Is the CCSD density matrix that of any state? HNCHBr with C–N at 1.5 Å, (6e, 6o)

The model geometry is planar Cs, with these bond lengths in Å: C–N 1.25; C–Br 1.93; N–H1 1.02; C–H2 1.09. Angles: Br–C–N 127°, H2–C–N 123°, H1–N–C 115°. Dihedral: Br–C–N–H1 0°. From there C–N is set to 1.5 Å, the pieces moving rigidly. H is the Coulomb Hamiltonian of 6 electrons in the 6 natural orbitals of a ¹A′ CASSCF/def2-SVP solution, with 22 inner orbitals (17 a′, 5 a″) kept full. This finite model is defined by its integrals in double precision, and its lower bounds say nothing about the continuum.

Orbitals (Cs labels; main atomic weights):
1 (a′): σ(N–H1); N 2p 54%, H1 1s 36%
2 (a′): σ(C–N); N 2p 52%, C 2p 30%
3 (a″): π(C–N); N 2p 55%, C 2p 43%
4 (a″): π*(C–N); C 2p 52%, N 2p 45%
5 (a′): σ*(C–N); N 2p 33%, C 2p 26%, C 2s 22%
6 (a′): σ*(N–H1); H1 1s 55%, N 2p 29%

The determinant Φ with occupations |222000⟩ lies at −2665.4033 hartree. E is H's lowest singlet eigenvalue, in millihartree (mEh) from there, and −E will be called the correlation energy. Which positivity conditions do the CCSD moments break, and does that take the CCSD energy below E?

Energy bounds are rounded outwards (lower ones down, upper ones up), and the Hartree–Fock, MP2, CCSD and CCSD(T) energies towards E. The bounds' gaps, and the percentages that follow, come from the printed numbers.

⟨H⟩ is linear in the one- and two-electron density matrices (the moments), so its minimum under conditions that every state obeys is a lower bound, here certified in interval arithmetic. The minimizing moments are called the optimum. With annihilators a, occupations n = a†a and their total N, ⟨B†B⟩ ≥ 0 for any linear combination B of monomials aa (D), a†a† (Q) or a†a (G). For aaa (T1) or a†aa (T2), the three-electron terms cancel in ⟨B†B + BB†⟩ ≥ 0. The moments are spin-invariant, and obey the sum rules ⟨X(N − 6)⟩ = ⟨XS_z⟩ = 0 for X = 1 or a†a.

Full CI (95 ¹A′ functions) gives a state Ψ with the leading weights |222000⟩ 0.902, |220200⟩ 0.057, |211110⟩ 0.017, |202020⟩ 0.0075, |022002⟩ 0.0069, |121101⟩ 0.0026. Ψ proves E ≤ −124.361 and is numerically exact, so a lower bound's gap to that is its own slack. MP2, CCSD (iterated from the CISD amplitudes) and CCSD(T) are floating-point values for the same H, on the restricted Hartree–Fock solution that Φ relaxes to. Its HOMO–LUMO gap is 0.55 hartree. In mEh from Φ, it lies at −0.228, MP2 at −104.965, CCSD at −123.009 and CCSD(T) at −123.165.

The CCSD moments are symmetrized matrix elements between its left (Λ) and right states. They obey the sum rules and give its energy, but since the two states differ, squares need not be positive. Like the optima, they are uncertified. In this selection, n with no arrow counts both spins, and S is an orbital's spin.
rounded mean of | Ψ | CCSD | DQG+T1+T2 | DQG
n₁ | 1.977 | 1.978 | 1.977 | 1.974
n₂ | 1.961 | 1.963 | 1.959 | 1.956
n₃ | 1.860 | 1.863 | 1.860 | 1.846
n₄ | 0.140 | 0.136 | 0.140 | 0.154
n₅ | 0.040 | 0.038 | 0.041 | 0.044
n₆ | 0.022 | 0.022 | 0.022 | 0.025
a†₄↑a†₄↓a₃↓a₃↑ | −0.233 | −0.231 | −0.233 | −0.248
a†₅↑a†₅↓a₂↓a₂↑ | −0.093 | −0.092 | −0.095 | −0.104
a†₆↑a†₆↓a₁↓a₁↑ | −0.087 | −0.087 | −0.088 | −0.097
S₂·S₅ | −0.010 | −0.010 | −0.010 | −0.011
S₃·S₄ | −0.010 | −0.009 | −0.010 | −0.007

An eigenvalue is the least value of a condition's mean square over B with coefficients of norm 1. For the CCSD moments:
condition | eigenvalue | its operator B
D | −0.00033 | 0.73 a₄↓a₄↑ − 0.64 a₅↓a₅↑ + 0.17 a₃↓a₃↑ − 0.16 a₆↓a₆↑ + …
Q | −0.00033 | 0.73 a†₂↑a†₂↓ − 0.65 a†₃↑a†₃↓ − 0.15 a†₄↑a†₄↓ + 0.12 a†₁↑a†₁↓ + …
G | −0.00030 | 0.57 a†₂↑a₅↑ − 0.57 a†₂↓a₅↓ + 0.36 a†₃↑a₄↑ − 0.36 a†₃↓a₄↓ − 0.19 a†₁↑a₆↑ + …
T1 | −0.00002 | 0.65 a₄↓a₄↑a₂↑ + 0.47 a₅↑a₄↓a₃↑ − 0.33 a₅↓a₄↑a₃↑ − 0.25 a₅↓a₅↑a₂↑ + 0.22 a₆↓a₅↑a₁↑ + …
T2 | −0.00082 | 0.48 n₄↓a₃↑ + 0.46 n₄↑a₃↑ − 0.32 a†₃↓a₄↓a₄↑ − 0.31 a†₅↑a₄↑a₂↑ − 0.26 n₃↓a₃↑ + …

CCSD violates D, for example on orbitals 3 [π(C–N)], 4 [π*(C–N)] and 5 [σ*(C–N)]. Take B₁ = a₃↓a₃↑, B₂ = a₄↓a₄↑ and B₃ = a₅↓a₅↑.
rounded mean of | Ψ | CCSD
B₁†B₁ = n₃↑n₃↓ | 0.91964 | 0.92146
B₂†B₂ = n₄↑n₄↓ | 0.05989 | 0.05806
B₃†B₃ = n₅↑n₅↓ | 0.00997 | 0.00907
B₁†B₂ = a†₃↑a†₃↓a₄↓a₄↑ | −0.23311 | −0.23128
B₁†B₃ = a†₃↑a†₃↓a₅↓a₅↑ | −0.02033 | −0.02004
B₂†B₃ = a†₄↑a†₄↓a₅↓a₅↑ | 0.00637 | 0.00647
For B = B₁ + 4B₂ − B₃, the last column gives ⟨B†B⟩ = 0.92146 + 16×0.05806 + 0.00907 − 8×0.23128 + 2×0.02004 − 8×0.00647 = −0.00243, against 0.01267 in Ψ.

CCSD violates Q, for example on orbitals 2 [σ(C–N)], 3 [π(C–N)] and 4 [π*(C–N)]. Take B₁ = a†₄↑a†₄↓, B₂ = a†₃↑a†₃↓ and B₃ = a†₂↑a†₂↓.
rounded mean of | Ψ | CCSD
B₁†B₁ = (1−n₄↑)(1−n₄↓) = 1 − n₄↑ − n₄↓ + n₄↑n₄↓ | 0.91975 | 0.92157
B₂†B₂ = (1−n₃↑)(1−n₃↓) = 1 − n₃↑ − n₃↓ + n₃↑n₃↓ | 0.06000 | 0.05818
B₃†B₃ = (1−n₂↑)(1−n₂↓) = 1 − n₂↑ − n₂↓ + n₂↑n₂↓ | 0.00969 | 0.00878
B₁†B₂ = a₄↓a₄↑a†₃↑a†₃↓ = a†₃↑a†₃↓a₄↓a₄↑ | −0.23311 | −0.23128
B₁†B₃ = a₄↓a₄↑a†₂↑a†₂↓ = a†₂↑a†₂↓a₄↓a₄↑ | −0.01526 | −0.01479
B₂†B₃ = a₃↓a₃↑a†₂↑a†₂↓ = a†₂↑a†₂↓a₃↓a₃↑ | 0.00545 | 0.00557
For B = B₁ + 4B₂ − B₃, the last column gives ⟨B†B⟩ = 0.92157 + 16×0.05818 + 0.00878 − 8×0.23128 + 2×0.01479 − 8×0.00557 = −0.00399, against 0.01148 in Ψ.

CCSD violates G, for example on orbitals 2 [σ(C–N)], 3 [π(C–N)], 4 [π*(C–N)] and 5 [σ*(C–N)]. Take B₁ = a†₄↑a₂↓, B₂ = a†₅↑a₃↓ and B₃ = a†₃↑a₅↓.
rounded mean of | Ψ | CCSD
B₁†B₁ = n₂↓(1−n₄↑) = n₂↓ − n₂↓n₄↑ | 0.91813 | 0.91908
B₂†B₂ = n₃↓(1−n₅↑) = n₃↓ − n₃↓n₅↑ | 0.91775 | 0.91868
B₃†B₃ = (1−n₃↑)n₅↓ = n₅↓ − n₃↑n₅↓ | 0.00809 | 0.00622
B₁†B₂ = a†₂↓a₄↑a†₅↑a₃↓ = −a†₂↓a†₅↑a₄↑a₃↓ | −0.00271 | −0.00272
B₁†B₃ = a†₂↓a₄↑a†₃↑a₅↓ = a†₂↓a†₃↑a₅↓a₄↑ | −0.07610 | −0.07400
B₂†B₃ = a†₃↓a₅↑a†₃↑a₅↓ = −a†₃↑a†₃↓a₅↓a₅↑ | 0.02033 | 0.02004
For B = 3B₁ − B₂ + 36B₃, the last column gives ⟨B†B⟩ = 9×0.91908 + 0.91868 + 1296×0.00622 + 6×0.00272 − 216×0.07400 − 72×0.02004 = −0.15904, against 1.78046 in Ψ.

The lower bounds L are:
conditions | L | gap over −E | seconds
DQ | −540.870 | 335% | 0.05
DQG | −131.588 | 5.8% | 0.1
DQG+T1 | −126.739 | 1.9% | 0.2
DQG+T1+T2 | −124.880 | 0.42% | 0.7
Each comes with an identity ⟨H⟩ − L = a sum of squares, which holds for any moments that obey the sum rules. Split by condition, the certificates found give, in mEh:
certificate | moments | D | Q | G | T1 | T2 | rounding | ⟨H⟩ − L
DQ | Ψ | 215.451 | 201.057 | – | – | – | 0.001 | 416.509
DQ | CCSD | 216.442 | 201.420 | – | – | – | −0.001 | 417.861
DQG | Ψ | 0.509 | 0.572 | 6.146 | – | – | 0.000 | 7.227
DQG | CCSD | 0.453 | 0.541 | 7.586 | – | – | −0.001 | 8.579
DQG+T1 | Ψ | 0.061 | 0.305 | 1.458 | 0.553 | – | 0.001 | 2.378
DQG+T1 | CCSD | −0.013 | −0.093 | 3.322 | 0.515 | – | −0.001 | 3.730
DQG+T1+T2 | Ψ | 0.002 | 0.002 | 0.302 | 0.005 | 0.207 | 0.001 | 0.519
DQG+T1+T2 | CCSD | −0.002 | −0.001 | 1.167 | 0.005 | 0.702 | 0.000 | 1.871

CCSD is at least 1.352 mEh above E (about 1.1% of −E), although no state has its moments. CCSD(T) is at least 1.196 mEh above E (about 0.96% of −E). MP2 is at least 19.396 mEh above E (about 16% of −E).